Anisotropic two-mode Rabi model: bounds on ⟨σz⟩

A doublet (σz = ±1, σ₊ = σ₋† = |↑⟩⟨↓|) couples to untruncated oscillators a and b. In units of a's quantum,
H = a†a + b†b + σz + 0.4(abσ₊ + a†b†σ₋) + 0.6(a†b†σ₊ + abσ₋).
Enclose ⟨σz⟩ in the lowest of the states that H connects to |0,0,↓⟩ (no quanta in a, none in b).

Bounds, which may include a small safety margin, are rounded outwards (lower ones down, upper ones up), and pivots are rounded down. Widths come from the printed numbers.

abσ₊ annihilates |0,0,↓⟩, and a†b†σ₊ and a†b†σ₋ alternately generate |0,0,↓⟩, |1,1,↑⟩, |2,2,↓⟩, |3,3,↑⟩, |4,4,↓⟩, …. In this chain d(n) = ⟨n|H|n⟩ and β(n) = ⟨n−1|H|n⟩², counting sites from 0.
|2j,2j,↓⟩: d(2j) = 2j + 2j − 1 = 4j − 1, β(2j) = 0.16(2j)².
|2j+1,2j+1,↑⟩: d(2j+1) = (2j+1) + (2j+1) + 1 = 4j + 3, β(2j+1) = 0.36(2j+1)².
Thus d = −1, 3, 3, 7, 7, 11, 11, 15, … and β = 0, 0.36, 0.64, 3.24, 2.56, 9, 5.76, 17.64, ….

The lowest state is a trial state for H + εσz, whose lowest level therefore obeys E(ε) ≤ E(0) + ε⟨σz⟩. So E(0) is needed from above, and E(±ε) from below. The state ψ = (100, −15, 3, −1) has Σψ² = 10235 and Σdψ² = −10000 + 675 + 27 + 7 = −9291, and the links subtract 2(1500√0.36 + 45√0.64 + 3√3.24) ≥ 1882.8, so ⟨H⟩ ≤ (−9291 − 1882.8)/10235 ≤ −1.0917. Its own value of σz, (−10000 + 225 − 9 + 1)/10235 ≈ −0.956, is no bound.

For ε = 0.05, d(2j) = 4j − 1.05 and d(2j+1) = 4j + 3.05. For any weight q > 0, a link can lower the energy by at most qψ(n)² + (β/q)ψ(n−1)², by a completed square. So H ≥ diag R, with R(n) = d(n) − q(n) − β(n+1)/q(n+1) and q(0) = 0. The weights q(2j) = 1.6(2j) and q(2j+1) = 1.6(2j+1) give
R(2j) = 4j − 1.05 − 1.6(2j) − 0.225(2j+1) = 0.35j − 1.275,
R(2j+1) = 4j + 3.05 − 1.6(2j+1) − 0.1(2j+2) = 0.6j + 1.25.
Beyond site 3, R(n) ≥ R(4) = −0.575 ≥ x = −1.1398, so there the pivots of H − x, eliminated inwards by p(n) = d(n) − x − β(n+1)/p(n+1), are at least q(n). From q(4) = 6.4, rounding down:
p(3): 8.1898 − 2.56/6.4 → 7.7898
p(2): 4.0898 − 3.24/7.7898 → 3.6738
p(1): 4.1898 − 0.64/3.6738 → 4.0155
p(0): 0.0898 − 0.36/4.0155 → 0.0001
All are positive, so E(0.05) ≥ −1.1398.

For ε = −0.05, d(2j) = 4j − 0.95 and d(2j+1) = 4j + 2.95. The same q gives R(2j) = 0.35j − 1.175 and R(2j+1) = 0.6j + 1.15. Beyond site 3, R(n) ≥ R(4) = −0.475 ≥ x = −1.0444, and from q(4) = 6.4:
p(3): 7.9944 − 2.56/6.4 → 7.5944
p(2): 4.0944 − 3.24/7.5944 → 3.6677
p(1): 3.9944 − 0.64/3.6677 → 3.8199
p(0): 0.0944 − 0.36/3.8199 → 0.0001
So E(−0.05) ≥ −1.0444.

Hence ⟨σz⟩ ≥ (−1.1398 + 1.0917)/0.05 = −0.962 and ⟨σz⟩ ≤ (−1.0917 + 1.0444)/0.05 = −0.946. With more digits in the energies:
last site kept | ε | lower | upper | width/range of σz
1 | ±0.1 | −1.001 | −0.906 | 0.048
1 | ±0.01 | −1.40 | −0.51 | 0.45
1 | ±0.001 | −5.38 | 3.48 | 4.4
3 | ±0.1 | −0.9565 | −0.9515 | 0.0025
3 | ±0.01 | −0.9566 | −0.9516 | 0.0025
3 | ±0.001 | −0.977 | −0.931 | 0.023
7 | ±0.1 | −0.9563 | −0.9517 | 0.0023
7 | ±0.01 | −0.95433 | −0.95387 | 2.3e-4
7 | ±0.001 | −0.954122 | −0.954075 | 2.4e-5

The curvature −E″(0) ≈ 0.045 adds about 0.045|ε| to the width at small ε, while errors in the energies are divided by |ε|. From the row with last site 7 and ε = ±0.001, −0.954122 ≤ ⟨σz⟩ ≤ −0.954075.